Delsarte–Yudin and Cohn–Woo three-point bounds for 16 particles on the sphere S⁶ with the Riesz repulsion 1/√r

N = 16 classical particles lie on the unit sphere in ℝ⁷, and r is the chord between two. The energy E sums 1/√r over all 120 pairs, and E₀ is its minimum.

Bounds are rounded outwards (lower ones down, upper ones up). The percentages that pairs and triples leave or close come from the printed bounds, and shares of the slack are rounded so that they add up.

With t = x·y = 1 − r²/2, a pair has f(t) = 1/(2 − 2t)^(1/4). The zonal polynomials of S⁶ are P₁ = t, P₂ = (7t² − 1)/6, P₃ = (3t³ − t)/2, P₄ = (33t⁴ − 18t² + 1)/16, … By the addition theorem, each structure factor S_k = 1 + (1/8) Σ_pairs P_k(t) is a sum of squares. For h = Σ c_k P_k,
E = 128 c₀ − 8 h(1) + Σ_pairs (f − h) + 8 Σ_(k≥1) c_k S_k,
so E₀ ≥ 128 c₀ − 8 h(1) if h ≤ f and c₁, c₂, … ≥ 0.

Where should h touch f? The uniform moments are ⟨t^j⟩ = 0, 1/7, 0, 1/21, … If S₁ to S_m vanished, a particle's 15 partners would have Σ t^j = 16⟨t^j⟩ − 1 = −1, 9/7, −1, −5/21, … up to j = m. Rule m, the Gauss or Radau quadrature for these sums, puts w partners at each root t of a polynomial. As f's derivatives are nonnegative, its Hermite interpolant there is an h ≤ f. Each has c_k ≥ 0, and proves E₀ ≥ 8 Σ w f. The last column is the rule's own 1 + Σ w P_(m+1)(t), which no real configuration can make negative. All entries are calculated from the unrounded t and w.
m | polynomial | t (w) | f(t) | lower bound | S_(m+1)
1 | 15t + 1 | −1/15 (15) | 0.8274 | 99.292 | −1.4
2 | (t + 1)(49t − 1) | −1 (1.28), 0.020 (13.72) | 0.7071, 0.8452 | 100.014 | −0.42
3 | 28t² + 21t − 1 | −0.795 (1.99), 0.045 (13.01) | 0.7265, 0.8506 | 100.0947 | 2.1
At m = 4, the rule has a root outside (−1, 1). Rule 3 has S₅ = 1.1, S₆ = 0.55, S₇ = 1.0, S₈ = 1.1, S₉ = 1.2, and nothing negative up to k = 16, so by duality those degrees add nothing.

For an explicit h of degree 3, round the nodes to −0.8, −0.8, 0, 0 (doubled where h is tangent). Calculated unrounded and shown to 6 decimals, f's divided differences are
order 0: 0.72598, 0.72598, 0.840896, 0.840896
order 1: 0.10083, 0.143646, 0.210224
order 2: 0.05352, 0.083222
order 3: 0.037129
h = 0.72598 + 0.10083(t + 0.8) + 0.05352(t + 0.8)² + 0.037129(t + 0.8)²t
= 0.840896 + 0.210224t + 0.112925t² + 0.037129t³
= 0.857029 + 0.2226 P₁ + 0.096793 P₂ + 0.024752 P₃.
Here f − h = (t + 0.8)²t² f⁽⁴⁾(ξ)/24 ≥ 0, h(1) = 1.20117 and E₀ ≥ 100.090.

Could real particles follow rule 3? Call its shells A, B. The polynomials ℓ_a = Σ ℓ_ak P_k that are 1 on shell a and 0 on the others are 0.0535 − 1.1907 P₁, 0.9465 + 1.1907 P₁. Sums of their products would be uniform averages, so a pair in shell c, at t, would carry 16 Σ ℓ_ak ℓ_bk P_k(t)/n_k − ℓ_a(1)δ_bc − ℓ_b(1)δ_ac triangles with the other sides a and b, where n_k = 1, 7 counts harmonics. The table uses the unrounded t and ℓ.
ab on c | Gram determinant | count
AA on A | −1.9 | −0.256
AB on A | −0.209 | 1.249
BB on A | 0.361 | 11.758
AA on B | −0.209 | 0.191
AB on B | 0.361 | 1.802
BB on B | 0.994 | 10.205
The count is negative for AA on A. The count is positive, although a negative determinant forbids the triangle, for AB on A and AA on B. About one particle, each of its B partners would see others at azimuthal cosines −0.799 (×1.802), 0.043 (×10.205), so (from the unrounded values) their structure factors on S⁵ would start 0, 0, 0.13, 2.1, 1.18, 0.4.

For three distinct particles x, y, z let u = x·y, v = x·z, p = y·z − uv and q = (1 − u²)(1 − v²). The zonal polynomials of the azimuths about x become Q₀ = 1, Q₁ = p, Q₂ = (6p² − q)/5, Q₃ = (8p³ − 3pq)/5, Q₄ = (80p⁴ − 48p²q + 3q²)/35, Q₅ = (24p⁵ − 20p³q + 3pq²)/7, … Averaged over triples, M_k[i, j] = 14⟨u^i v^j Q_k⟩ + ⟨u^(i+j) (1 − u²)^k⟩ is positive semidefinite, by the same addition theorem, and the Gram determinant requires q ≥ p². A semidefinite program adds this up to total degree D, and interval arithmetic verifies its bound.
D | moments | nearest shells t (w) with w > 0.06, uncertified | lower bound | seconds
6 | 22 | −1 (0.6), −0.66 (1.5), 0.02 (11.1), 0.17 (1.8) | 100.1103 | 0.1
8 | 40 | −1 (0.2), −0.85 (1.3), −0.09 (6), 0.1 (7.2), 0.34 (0.3) | 100.13614 | 0.4
10 | 66 | −1 (0.5), −0.82 (0.8), −0.44 (0.5), −0.03 (9.5), 0.18 (3.7) | 100.13913 | 1.4
12 | 101 | …, −0.88 (0.3), −0.75 (0.5), −0.14 (4), 0.05 (8.3), 0.26 (1.4) | 100.140620 | 2.9
14 | 146 | …, −0.79 (0.5), −0.23 (1.1), −0.06 (6.4), 0.11 (5.5), 0.29 (0.7) | 100.141097 | 8.2
16 | 203 | …, −0.46 (0.1), −0.13 (4.7), 0.03 (5.4), 0.16 (3.2), 0.32 (0.3) | 100.141213 | 24

The best of 1000 numerical descents has, numerically, the same distances around every particle. Its pairs lie at t = −1 (×8), −1/7 (×56), 1/7 (×56), where f = 0.7071, 0.8133, 0.8739. Its verified energy gives 100.141213 ≤ E₀ ≤ 100.141366. Random positions average 103.935, so the correlation energy (the amount that the upper bound saves) is 3.794. Pairs alone leave 1.2% of the correlation energy. Triples close 33.4% of that at D = 6, 88.8% at D = 8, 95.2% at D = 10, 98.4% at D = 12, 99.4% at D = 14 and 99.7% at D = 16, leaving 0.0040%.

At D = 8 the gain over pairs (uncertified) falls to 76% without M₀, 33% without M₁ and 61% without M₂. It stays above 95% without any one of q ≥ p², M₃ and M₄. At D = 16, S₁ to S₅ are 0, 0.0032, 0.0065, 2.5, 0.25 in the relaxed optimum (where 0 means under 10⁻⁴) and 0, 0, 0, 2.6, 0 in the trial. On the trial, the certificate's slack comes from M₀ (41%), penalized triangles (39%), M₃ (20%) and smaller terms (under 1%). No pair's slack can exceed the gap, so interval bounds on it show that a ground state has every r ≥ 0.98.